Lowest energy at 5/2 flux quanta per cell in a rectangular lattice with plane group p2mg

A spinless charge in the infinite plane has H = (−i∇ − A)² + V, with

V = −0.1 C₁ − 0.05 C₂
C₁ = cos y
C₂ = sin x sin y

The coordinates are the phases bᵢ·r of the cell's reciprocal basis, so ∇² = ∂x² + 0.75∂y², with energies in units of ħ²b₁²/2m. Reciprocal vectors G = (h, j) have integer entries, and |G|² = h² + 0.75j². Lengths are in units of 1/b₁. The field B = curl A is uniform, and B times the cell's area is 2π × 5/2. Bound the bottom E₀ of the spectrum.

Bounds are rounded outwards (lower ones down, upper ones up) unless marked ≈, and the factors exp(−X/2) and √(1 − exp(−X)) below are rounded up. Percentages come from the printed numbers.

The cell's area is 4π²/√0.75, so B ≈ 0.34458056, and without V the Landau levels are (2n + 1)B. Term by term V ≥ −(0.1×1 + 0.05×1) = −0.15, and subdividing the cell proves V ≥ v = −0.112. Hence E₀ ≥ B + v ≥ 0.2325. By the diamagnetic inequality, E₀ is also at least its value with no field, which plane waves put above −0.0070. To mix the two, let K = (−i∇ − A)² ≥ B and write H = 0.9K + (0.1K + V). The bracket is at least the bottom of −0.1∇² + V, which plane waves put above −0.0468. So E₀ ≥ 0.9B − 0.0468 ≥ 0.2633, better than either.

Let P project on the lowest Landau level. It turns a wave exp(iG·r) into exp(−X/2) times a unitary, with X = |G|²/2B. These are the waves of V and V²:

wave | G² | sum of coefficients' sizes ≤ | X | exp(−X/2) ≤
C₁ | 0.75 | 1 | 1.0883 | 0.581
C₂ | 1.75 | 1 | 2.5393 | 0.281
C₃ = cos 2y | 3 | 1 | 4.35 | 0.114
C₄ = cos 2x | 4 | 1 | 5.804 | 0.055
C₅ = sin x sin 2y | 4 | 1 | 5.804 | 0.055
C₆ = cos 2x cos 2y | 7 | 1 | 10.2 | 0.007

So ‖PVP‖ ≤ 0.1×0.581 + 0.05×0.281 = 0.07215. Each wave leaks out of the level with amplitude √(1 − exp(−X)), so the squared coupling to higher levels is at most (0.1×0.815 + 0.05×0.96)² ≤ 0.01678. It's also at most ‖PV²P‖, and
V² = 0.005625 + 0.004375 C₃ − 0.000625 C₄ + 0.005 C₅ + 0.000625 C₆
makes that at most 0.005625 + 0.004375×0.114 + 0.000625×0.055 + 0.005×0.055 + 0.000625×0.007 ≤ 0.00644. The two blocks of H are at least B − 0.07215 ≥ 0.27243 and 3B + v ≥ 0.92174. The 2×2 matrix with that diagonal and squared coupling 0.00644 gives E₀ ≥ 0.2626, which is no improvement. From above, the level's Gaussian state damps each wave by exp(−X). Centred at (0, 0)π, where C₁ ≈ 1.0000 and C₂ ≈ 0, it gives E₀ ≤ 0.3110.

The unitaries for (1, 0) and (0, 1) commute up to exp(±2πi × 2/5), so they reduce to 5×5 clock and shift matrices, times phases exp(iθ₁) and exp(iθ₂). Now let P keep N levels. At each θ, Ritz's method gives an upper bound. Any E < (2N + 1)B + v is a lower one if no eigenvalue falls below it on subtracting [PV²P − (PVP)²]/[(2N + 1)B + v − E] (Schur). The best state's energy is stationary in θ, so a grid of half-spacing δ misses it by at most ½Σ|V(G)|(|h| + |j|)²δ² ≈ 0.150δ², an allowance that the lower bounds include.

N | (2N + 1)B + v | E₀ ≥ | E₀ ≤ | width/(B − E₀) | allowance for θ | time
1 | 0.92 | 0.2815 | 0.2858 | 7.1% | 2.0×10⁻⁵ | 0.4 s
2 | 1.61 | 0.2835 | 0.2856 | 3.5% | 2.0×10⁻⁵ | 0.4 s
4 | 2.99 | 0.28396 | 0.28415 | 0.31% | 2.3×10⁻⁶ | 1.5 s
8 | 5.75 | 0.2839812 | 0.2839846 | 0.0056% | 2.3×10⁻⁶ | 2.9 s
20 | 14.02 | 0.2839812 | 0.2839835 | 0.0038% | 2.3×10⁻⁶ | 12 s

So 0.2839812 ≤ E₀ ≤ 0.2839835, and the lattice lowers the energy by between 0.0605970 and 0.0605994. The lowest level's upper bound alone finds 97% of the proved 0.0605970. At other fields:

flux quanta | B | E₀ | B − E₀
0 | 0 | [−0.0070, −0.0069] | [0.0069, 0.0070]
2 | 0.27566 | [0.2214, 0.2217] | [0.0539, 0.0543]
5/2 | 0.34458056 | [0.2839812, 0.2839835] | [0.0605970, 0.0605994]
6 | 0.82699 | [0.7442, 0.7444] | [0.0825, 0.0828]